Casimir bounds for spins 1/2 and 1 on a triangular cupola

Sites 1…6, 8 have spin s = 1; sites 7, 9 have spin s = 1/2. H = Σ J Sᵢ·Sⱼ over 15 bonds:
J = 4 on 7–9
J = 1 on 1–7, 2–7, 5–9, 6–9, 7–8, 8–9
J = −1 on 1–2, 1–6, 2–3, 3–4, 3–8, 4–5, 4–8, 5–6
Bound E₀, the lowest of its 8748 energies, by splitting H into solvable pieces.

Bounds are rounded outwards (lower ones down, upper ones up). Gaps, the slack and its shares come from the printed numbers.

If H is a sum of pieces, E₀ is at least the sum of their lowest eigenvalues. S(A) sums the spins on the sites A, so S(A)² = Σ s(s+1) + 2Σ Sᵢ·Sⱼ. Two such spins of sizes a and b, coupled to c (written a ⊗ b → c), have S(A)·S(B) = [c(c+1) − a(a+1) − b(b+1)]/2. Images are under (1 6)(2 5)(3 4)(7 9).

Minimizing each bond, E₀ ≥ −8×1×1 − 6×(1/2)×(1 + 1) − 4×(1/2)×(1/2 + 1) = −17. That would need S₇·S(1,2,8,9) = −3×1 − 0.75 = −3.75, below its minimum −2.25.

A star is a site with some of its neighbours. A linear program shares the couplings among stars:
  S₇·S(1,8,9) ≥ −(1/2)×(5/2 + 1) = −1.75; likewise S₉·S(6,7,8)
  S₇·S(2,9) ≥ −(1/2)×(3/2 + 1) = −1.25; likewise S₉·S(5,7)
  −S₁·S₂ ≥ −1×1 = −1; likewise S₅·S₆
  −S₁·S₆ ≥ −1×1 = −1
  −S₂·S₃ ≥ −1×1 = −1; likewise S₄·S₅
  −S₃·S₄ ≥ −1×1 = −1
  −S₃·S₈ ≥ −1×1 = −1; likewise S₄·S₈
Pairs in several pieces get their full J: 4×1 = 4 on 7–9 (and pairs equivalent by symmetry). So E₀ ≥ −2×1.75 − 2×1.25 − 2×1 − 1 − 2×1 − 1 − 2×1 = −14. Triangles such as S(1,2,7)² gain nothing. Bicliques such as S(1,9)·S(6,7) gain nothing.

Any state's mean energy bounds E₀ from above. A collinear state with 7, 9 down frustrates 7–9 and gives −8×1 − 6×0.5 + 1 = −10. In a coupled state Sᵢ acts as gᵢS(A) (projection theorem), with g = 1 at first. Joining A to B adds the energy K times the product S(A)·S(B), where K = Σ J gᵢgⱼ over the bonds between them:
  Align S(1…6,8) to 7: g = 1/7, inner bonds −8×1×1 = −8.
  S₇ with S₉, 1/2 ⊗ 1/2 → 0: product (0 − 0.75 − 0.75)/2 = −0.75, K = 4, energy −3.
So E₀ ≤ −8 − 3 = −11, with S = 7 carried by S(1…6,8).

method | certified E₀ | relative gap to −11.357
15 bonds | ≥ −17.000 | 50%
+ 57 stars | ≥ −14.000 | 23%
+ 4 triangles | ≥ −14.000 | 23%
+ 3 bicliques | ≥ −14.000 | 23%
+ mixtures of S(A)², S(B)², S(A)·S(B) (0.2 s) | ≥ −11.858 | 4.4%
SDP, ⟨O†O⟩ ≥ 0 for O linear in the spins (20 moments, <0.1 s) | ≥ −21.873 | 93%
SDP, O quadratic (330 moments, 0.1 s) | ≥ −11.505 | 1.3%
collinear | ≤ −10.000 | 12%
coupled | ≤ −11.000 | 3.1%
diagonalization (blocks ≤ 385, <0.1 s) | −11.358 to −11.357 | 0

Uncertified ⟨Sᵢ·Sⱼ⟩, averaged over images, in the ground state (coupled state in brackets): 0.990 (1.000) on 1–2, 0.743 (1.000) on 1–6, −0.609 (0.000) on 1–7, 0.920 (1.000) on 2–3, −0.694 (0.000) on 2–7, 0.972 (1.000) on 3–4, 0.983 (1.000) on 3–8, −0.371 (0.000) on 7–8, −0.128 (−0.750) on 7–9. The last split's slack, −11.357 + 14 = 2.643, divides among its pieces by how far their means in that state (from unrounded correlations) exceed their minima:
piece | mean | minimum | share with images
S₇·S(1,8,9) | −1.11 | −1.75 | 48%
S₇·S(2,9) | −0.82 | −1.25 | 33%
−S₁·S₆ | −0.74 | −1 | 10%
−S₂·S₃ | −0.920 | −1 | 6%
−S₃·S₈ | −0.983 | −1 | 1%
−S₃·S₄ | −0.972 | −1 | 1%
−S₁·S₂ | −0.990 | −1 | 1%

Diagonalization finds S = 6 for the ground state, not the coupled state's 7. It puts other total spins, led by 7, above −11.125, so at least 0.232 higher.